Overlapping pair projectors on a graph of six sites and eight bonds

Each site has d states, and Pᵢⱼ projects two sites on the pair state (i,j) = Σₖ|kk⟩/√d. Enclose the lowest eigenvalue E₀ of
  (a) H = −3P₁₂ − 2P₂₃ − 2P₂₄ − 2P₃₄ − 2P₃₅ − 2P₃₆ − 2P₄₅ − 2P₄₆, with d = 4
  (b) H = −3P₁₂ − P₂₃ − P₂₄ − 3P₃₄ − 2P₃₅ − 2P₃₆ − 2P₄₅ − 2P₄₆, with d = 3
  (c) H = −2P₁₂ − 2P₂₃ − 2P₂₄ − 3P₃₄ − 4P₃₅ − 4P₃₆ − 4P₄₅ − 4P₄₆, with d = 5
  (d) H = −P₁₂ − 4P₂₃ − 4P₂₄ − 3P₃₄ − 4P₃₅ − 4P₃₆ − 4P₄₅ − 4P₄₆, with d = 4

Bounds, including intermediate ones, are rounded outwards (lower ones down, upper ones up). Percentages come from the rounded numbers as printed.

(a) Giving each term its own lowest eigenvalue, E₀ ≥ −17. Two projectors that share a site obey PP′P = P/d², so their ranges overlap by 1/d. Divide each bond's coupling into weights w for its two ends. Around one site, Σ wP is then at most the top eigenvalue of the Gram matrix with diagonal w and other entries √(ww′)/d. That matrix is diagonal plus rank one, so a number λ, no less than any w, is at least that eigenvalue if Σ w/(dλ − (d − 1)w) ≤ 1. Split −H into the left sides of
  3P₁₂ + (3/2)P₂₃ + (3/2)P₂₄ ≤ 3.38, as 3/4.52 + 1.5/9.02 + 1.5/9.02 ≤ 0.9964
  (1/2)P₂₃ + P₃₄ + 2P₃₅ + 2P₃₆ ≤ 2.72, as 0.5/9.38 + 1/7.88 + 2/4.88 + 2/4.88 ≤ 0.9999
  (1/2)P₂₄ + P₃₄ + 2P₄₅ + 2P₄₆ ≤ 2.72, as 0.5/9.38 + 1/7.88 + 2/4.88 + 2/4.88 ≤ 0.9999
So E₀ ≥ −8.82.

For an upper bound, take a + b with a = (1,2)(3,5)(4,6), b = (1,2)(3,6)(4,5). Two such products, drawn together, form loops, and overlap by d^(loops − pairs). Pᵢⱼ multiplies that by 1 if i and j are an odd number of steps apart on a loop, by 1/d if an even number, and by 1/d² if on different loops. So
  ⟨a|H|a⟩ = −(7 + 10/16) = −61/8
  ⟨a|b⟩ = 1/4, ⟨a|H|b⟩ = −(1/4)(11 + 2/4 + 4/16) = −47/16
  ⟨b|H|b⟩ = −(7 + 10/16) = −61/8
and ⟨H⟩ = [−61/8 + 2·(−47/16) − 61/8]/[1 + 2·(1/4) + 1] = −8.45.

Hence −8.82 ≤ E₀ ≤ −8.45, a gap of 5.0% of the trial energy's depth below the spectrum's mean (at −17/16). Numerically (uncertified) E₀ ≈ −8.7247, so the upper bound has 74% of the slack.

(b) Term by term, E₀ ≥ −16. Split −H into the left sides of
  3P₁₂ + P₂₃ + P₂₄ ≤ 3.34, as 3/4.02 + 1/8.02 + 1/8.02 ≤ 0.9957
  (3/2)P₃₄ + 2P₃₅ + 2P₃₆ ≤ 3.09, as 1.5/6.27 + 2/5.27 + 2/5.27 ≤ 0.9983
  (3/2)P₃₄ + 2P₄₅ + 2P₄₆ ≤ 3.09, as 1.5/6.27 + 2/5.27 + 2/5.27 ≤ 0.9983
So E₀ ≥ −9.52.

For an upper bound, take 2a + 2b + c with a = (1,2)(3,5)(4,6), b = (1,2)(3,6)(4,5), c = (1,2)(3,4)(5,6). So
  ⟨a|H|a⟩ = −(7 + 9/9) = −8
  ⟨a|b⟩ = 1/3, ⟨a|H|b⟩ = −(1/3)(11 + 3/3 + 2/9) = −110/27
  ⟨a|c⟩ = 1/3, ⟨a|H|c⟩ = −(1/3)(10 + 4/3 + 2/9) = −104/27
  ⟨b|H|b⟩ = −(7 + 9/9) = −8
  ⟨b|c⟩ = 1/3, ⟨b|H|c⟩ = −(1/3)(10 + 4/3 + 2/9) = −104/27
  ⟨c|H|c⟩ = −(6 + 10/9) = −64/9
and ⟨H⟩ = [4·(−8) + 8·(−110/27) + 4·(−104/27) + 4·(−8) + 4·(−104/27) − 64/9]/[4 + 8·(1/3) + 4·(1/3) + 4 + 4·(1/3) + 1] = −3632/387 ≤ −9.3850.

Hence −9.52 ≤ E₀ ≤ −9.3850, a gap of 1.8% of the trial energy's depth below the spectrum's mean (at −16/9). Numerically E₀ ≈ −9.4502, so the lower bound has 52% of the slack.

(c) Term by term, E₀ ≥ −25. Split −H into the left sides of
  2P₁₂ + P₂₃ + P₂₄ ≤ 2.17, as 2/2.85 + 1/6.85 + 1/6.85 ≤ 0.9938
  P₂₃ + (3/2)P₃₄ + 4P₃₅ + 4P₃₆ ≤ 5.03, as 1/21.15 + 1.5/19.15 + 4/9.15 + 4/9.15 ≤ 1.0000
  P₂₄ + (3/2)P₃₄ + 4P₄₅ + 4P₄₆ ≤ 5.03, as 1/21.15 + 1.5/19.15 + 4/9.15 + 4/9.15 ≤ 1.0000
So E₀ ≥ −12.23.

For an upper bound, take a + b with a = (1,2)(3,5)(4,6), b = (1,2)(3,6)(4,5). So
  ⟨a|H|a⟩ = −(10 + 15/25) = −53/5
  ⟨a|b⟩ = 1/5, ⟨a|H|b⟩ = −(1/5)(18 + 3/5 + 4/25) = −469/125
  ⟨b|H|b⟩ = −(10 + 15/25) = −53/5
and ⟨H⟩ = [−53/5 + 2·(−469/125) − 53/5]/[1 + 2·(1/5) + 1] = −11.96.

Hence −12.23 ≤ E₀ ≤ −11.96, a gap of 2.5% of the trial energy's depth below the spectrum's mean (at −1).

(d) Term by term, E₀ ≥ −28. Split −H into the left sides of
  P₁₂ + P₂₃ + P₂₄ ≤ 1.5, as 1/3 + 1/3 + 1/3 = 1
  3P₂₃ + (3/2)P₃₄ + 4P₃₅ + 4P₃₆ ≤ 5.82, as 3/14.28 + 1.5/18.78 + 4/11.28 + 4/11.28 ≤ 0.9992
  3P₂₄ + (3/2)P₃₄ + 4P₄₅ + 4P₄₆ ≤ 5.82, as 3/14.28 + 1.5/18.78 + 4/11.28 + 4/11.28 ≤ 0.9992
So E₀ ≥ −13.14.

For an upper bound, take 2a + 2b + c with a = (1,2)(3,5)(4,6), b = (1,2)(3,6)(4,5), c = (1,5)(2,3)(4,6). So
  ⟨a|H|a⟩ = −(9 + 19/16) = −163/16
  ⟨a|b⟩ = 1/4, ⟨a|H|b⟩ = −(1/4)(17 + 3/4 + 8/16) = −73/16
  ⟨a|c⟩ = 1/4, ⟨a|H|c⟩ = −(1/4)(13 + 15/16) = −223/64
  ⟨b|H|b⟩ = −(9 + 19/16) = −163/16
  ⟨b|c⟩ = 1/16, ⟨b|H|c⟩ = −(1/16)(25 + 3/4) = −103/64
  ⟨c|H|c⟩ = −(8 + 20/16) = −37/4
and ⟨H⟩ = [4·(−163/16) + 8·(−73/16) + 4·(−223/64) + 4·(−163/16) + 4·(−103/64) − 37/4]/[4 + 8·(1/4) + 4·(1/4) + 4 + 4·(1/16) + 1] = −1181/98 ≤ −12.0510.

Hence −13.14 ≤ E₀ ≤ −12.0510, a gap of 11% of the trial energy's depth below the spectrum's mean (at −7/4). Numerically E₀ ≈ −12.9722, so the upper bound has 85% of the slack.